Casimir bounds for Fe₅ as a sulfide-bridged cubane with a dangling site

Sites 1, 2, 3 are Fe²⁺ (s = 2); sites 4, 5 are Fe³⁺ (s = 5/2). H = Σ J Sᵢ·Sⱼ over 7 bonds (model values, cm⁻¹):
J = 200 on 4–5
J = 150 on 1–2, 1–3, 1–4, 2–3, 2–4, 3–4
Bound E₀, the lowest of its 4500 energies, by splitting H into solvable pieces.

Bounds are rounded outwards (lower ones down, upper ones up). Gaps, the slack and its shares come from the printed numbers.

If H is a sum of pieces, E₀ is at least the sum of their lowest eigenvalues. S(A) sums the spins on the sites A, so S(A)² = Σ s(s+1) + 2Σ Sᵢ·Sⱼ. Two such spins of sizes a and b, coupled to c (written a ⊗ b → c), have S(A)·S(B) = [c(c+1) − a(a+1) − b(b+1)]/2. Images are under the 6 symmetries generated by (2 3) and (1 2).

Minimizing each bond, E₀ ≥ −3×150×2×(2 + 1) − 3×150×2×(5/2 + 1) − 200×(5/2)×(5/2 + 1) = −7600. That would need S₄·S(1,2,3,5) = −3×7 − 8.75 = −29.75, below its minimum −23.75.

A star is a site with some of its neighbours. A linear program shares the couplings among stars:
  125 S₄·S(1,2,3,5) ≥ −125×(5/2)×(17/2 + 1) = −2968.75
  75 S₁·S(2,3) ≥ −75×2×(4 + 1) = −750; likewise S₂·S(1,3) and S₃·S(1,2)
  25 S₄·S(1,5) ≥ −25×(5/2)×(9/2 + 1) = −343.75; likewise S₄·S(2,5) and S₄·S(3,5)
Pairs in several pieces get their full J: 2×75 = 150 on 1–2; 125 + 25 = 150 on 1–4; 125 + 3×25 = 200 on 4–5 (and pairs equivalent by symmetry). So E₀ ≥ −2968.75 − 3×750 − 3×343.75 = −6250. No weights do better: ⟨Sᵢ·Sⱼ⟩ = −5 on 1–2, 1–3, 1–4, 2–3, 2–4, 3–4; −8.75 on 4–5 obeys all such inequalities at this energy. But it makes S(1,2,3,4)² = 26.75 + 2×(−6×5) = −33.25, below its minimum 0.75.

Adding triangles and tetrahedra:
  75 S(1,2,3,4)² ≥ 75×(1/2)×(3/2) = 56.25
  200 S₄·S₅ ≥ −200×(5/2)×(5/2 + 1) = −1750
Subtract the squares' s(s+1) terms, 225×6 + 75×8.75 = 2006.25. So E₀ ≥ 56.25 − 1750 − 2006.25 = −3700. Bicliques such as S(1,2)·S(3,4) gain nothing.

S(A)², S(B)² and S(A)·S(B) commute, so mixed pieces are solvable too, bonded or not:
  150 S₄·S(1,2,3,5) + 35 S(1,2,3,5)² is least at 5/2 ⊗ 9/2 → 2: 150×(−13.75) + 35×24.75 = −1196.25
  −70 S₅·S(1,2,3) + 40 S(1,2,3)² is least at 5/2 ⊗ 2 → 9/2: −70×5 + 40×6 = −110
  50 S₄·S₅ ≥ −50×(5/2)×(5/2 + 1) = −437.5
Pairs in several pieces get their full J: 80 + 70 = 150 on 1–2; 70 − 70 = 0 on 1–5; 150 + 50 = 200 on 4–5. Subtract the squares' s(s+1) terms, 35×8.75 + 225×6 = 1656.25. So E₀ ≥ −1196.25 − 110 − 437.5 − 1656.25 = −3400.

Any state's mean energy bounds E₀ from above. A collinear state with 2, 4 down frustrates 1–3, 2–4 and gives −1250 − 2×750 − 2×600 + 600 + 750 = −2600. In a coupled state Sᵢ acts as gᵢS(A) (projection theorem), with g = 1 at first. Joining A to B adds the energy K times the product S(A)·S(B), where K = Σ J gᵢgⱼ over the bonds between them:
  Align S(3,5) to 9/2: g = 4/9 for s = 2 and 5/9 for s = 5/2.
  S₁ with S₂, 2 ⊗ 2 → 0: product (0 − 6 − 6)/2 = −6, K = 150, energy −900.
  S(3,5) with S₄, 9/2 ⊗ 5/2 → 2: product (6 − 24.75 − 8.75)/2 = −13.75, K = 150×(4/9) + 200×(5/9) = 1600/9, energy −22000/9.
So E₀ ≤ −900 − 22000/9 = −30100/9, with S = 2 carried by S(3,4,5).

method | certified E₀ | relative gap to −3349.3
7 bonds | ≥ −7600.0 | 127%
+ 23 stars | ≥ −6250.0 | 87%
+ 5 triangles and tetrahedra | ≥ −3700.0 | 10%
+ 3 bicliques | ≥ −3700.0 | 10%
3 pieces as above | ≥ −3400.0 | 1.5%
SDP, ⟨O†O⟩ ≥ 0 for O linear in the spins (4 moments, <0.1 s) | ≥ −3756.3 | 12%
SDP, O quadratic (20 moments, <0.1 s) | ≥ −3350.7 | 0.042%
collinear | ≤ −2600.0 | 22%
coupled | ≤ −3344.4 | 0.15%
diagonalization (blocks ≤ 85, <0.1 s) | −3349.4 to −3349.3 | 0

Uncertified ⟨Sᵢ·Sⱼ⟩, averaged over images, in one of the degenerate ground states (coupled state in brackets): −2.00 (−2.00) on 1–2, −1.97 (−2.04) on 1–4, −7.82 (−7.64) on 4–5. The last split's slack, −3349.3 + 3400 = 50.7, divides among its pieces by how far their means in that state (from unrounded correlations) exceed their minima:
piece | mean | minimum | share with images
50 S₄·S₅ | −391.2 | −437.5 | 91%
150 S₄·S(1,2,3,5) + 35 S(1,2,3,5)² | −1194.0 | −1196.25 | 4%
−70 S₅·S(1,2,3) + 40 S(1,2,3)² | −108.0 | −110 | 4%
Rounding makes the shares total 99%.

Diagonalization finds S = 2 for the ground state. It puts other total spins, led by 1, above −3292.3, so at least 57 cm⁻¹ higher.